Gap between bands −2 and −1 of a Dirac cone in a hexagonal superlattice with plane group p3

In the infinite plane, H = σ·p + U + mσz with p = −i∇ and

U = 0.2 C₁ + 0.2 C₂ − 0.1 C₃
m = 0.5
C₁ = sin x − sin y − sin(x − y)
C₂ = sin(2x − y) − sin(x − 2y) − sin(x + y)
C₃ = cos 2x + cos 2y + cos(2x − 2y)

The coordinates are the phases of the reciprocal basis vectors b₁ and b₂, the second anticlockwise of the first, and energies are in units of ħ|b₁| times the cone's velocity. Reciprocal vectors G = (h, j) have integer entries, and |G|² = h² + hj + j². Number the bands in order as …, −1, 1, …, continuing from the bare cones. Bound Δ = min E₋₁(k) − max E₋₂(k).

Bounds, including those on ‖W‖ and |k| below, are rounded outwards (lower ones down, upper ones up). Percentages and bounds on Δ come from the printed numbers.

Subdivision bounds the two entries of W = U + mσz: −0.16 ≤ 0.5 + 0.2 C₁ + 0.2 C₂ − 0.1 C₃ ≤ 1.17 and −1.16 ≤ −0.5 + 0.2 C₁ + 0.2 C₂ − 0.1 C₃ ≤ 0.17. So ‖W‖ ≤ 1.17.

H has no lowest level, so a truncated matrix A gives no bound by itself. In the window |E| < 1.1, and for |k| ≤ 0.578, an omitted wave keeps a margin d = |G| − 0.578 − 1.17 − 1.1. If every d is positive, the omitted block of H − E has an inverse between ±1/d, even while W is being switched on. So by the Schur complement, with N states kept, bands −2 and −1 lie between levels N/2 − 1 and N/2 of A − R and the same levels of A + R, where R = Σ W|p⟩⟨p|W/d over the omitted states. A bound counts only if it falls inside the window. Where a coarse search puts the edges:

states | least d | E₋₂ at K′, in A | certified | E₋₁ at K′, in A | certified
14 | (√3 − 0.578) − 2.27 ≈ −1.12 | −0.7226 | no bound | −0.6206 | no bound
38 | (√7 − 0.578) − 2.27 ≈ −0.20 | −0.6836 | no bound | −0.5784 | no bound
86 | (√13 − 0.578) − 2.27 ≈ 0.76 | −0.6735 | [−0.6754, −0.6714] | −0.5669 | [−0.5687, −0.5648]
170 | (√25 − 0.578) − 2.27 ≈ 2.15 | −0.67291 | [−0.67292, −0.67290] | −0.56632 | [−0.56633, −0.56631]

In A, E₋₂ is too low with 14, 38 or 86 states, and E₋₁ is too low with 14, 38 or 86 states. The lattice's symmetries, with the spin turned to match, leave 1/3 of the zone, a polygon with corners Γ = (0, 0), M′ = (1/2, −1/2), M = (0, 1/2), K′ = (2/3, −1/3) and K = (1/3, 1/3).

k | bare cones | E₋₂ | E₋₁
Γ | −1.00, 0 | [−0.882, −0.881] | [−0.416, −0.415]
M′ | −0.50, −0.50 | [−0.681, −0.680] | [−0.540, −0.539]
K | −0.58, −0.58 | [−0.741, −0.740] | [−0.549, −0.548]
K′ | −0.58, −0.58 | [−0.673, −0.672] | [−0.567, −0.566]

A is affine in k. On a triangle, the top Ritz value of A + R in the centre's states up to band −2 is convex, and so greatest at a corner. Six triangles give E₋₂ ≤ −0.623:

corners | top Ritz value there
Γ, M, K | −0.832, −0.641, −0.661
Γ, (1/3, −1/6), (1/6, 1/6) | −0.872, −0.747, −0.757
Γ, M′, (1/3, −1/6) | −0.862, −0.623, −0.753
(1/6, 1/6), (1/3, −1/6), K | −0.764, −0.727, −0.661
(1/3, −1/6), M′, K′ | −0.733, −0.652, −0.645
(1/3, −1/6), K′, K | −0.729, −0.627, −0.645

For E₋₁, add to A − R a large multiple of the projector on the centre's states up to band −2. By its rank, the least eigenvalue is still at most the level that bounds E₋₁. That is concave, and so least at a corner. Six triangles give E₋₁ ≥ −0.610:

corners | least eigenvalue there
Γ, M, K | −0.446, −0.572, −0.610
Γ, (1/3, −1/6), (1/6, 1/6) | −0.419, −0.484, −0.483
Γ, M′, (1/3, −1/6) | −0.425, −0.588, −0.482
(1/6, 1/6), (1/3, −1/6), K | −0.481, −0.494, −0.610
(1/3, −1/6), M′, K′ | −0.503, −0.559, −0.597
(1/3, −1/6), K′, K | −0.504, −0.608, −0.605

Conversely, E₋₂ ≥ −0.672919 at K′ and E₋₁ ≤ −0.566311 there too, so Δ ≤ 0.106608. The slack is the distance to that, as a share of its size. Now bisect the worst cell repeatedly, each half keeping its parent's bound if that is better.

triangles | max E₋₂ ≤ | min E₋₁ ≥ | Δ ≥ | slack | time
6 + 6 | −0.623 | −0.610 | 0.013 | 88% | 0.5 s
24 + 24 | −0.661 | −0.576 | 0.085 | 20% | 2.7 s
100 + 100 | −0.672904 | −0.566327 | 0.106577 | 0.029% | 11 s

So 0.106577 ≤ Δ ≤ 0.106608. Discarding the cells whose bounds rule them out puts the maximum within 0.019 of K′ and the minimum within 0.019 of K′, up to symmetry.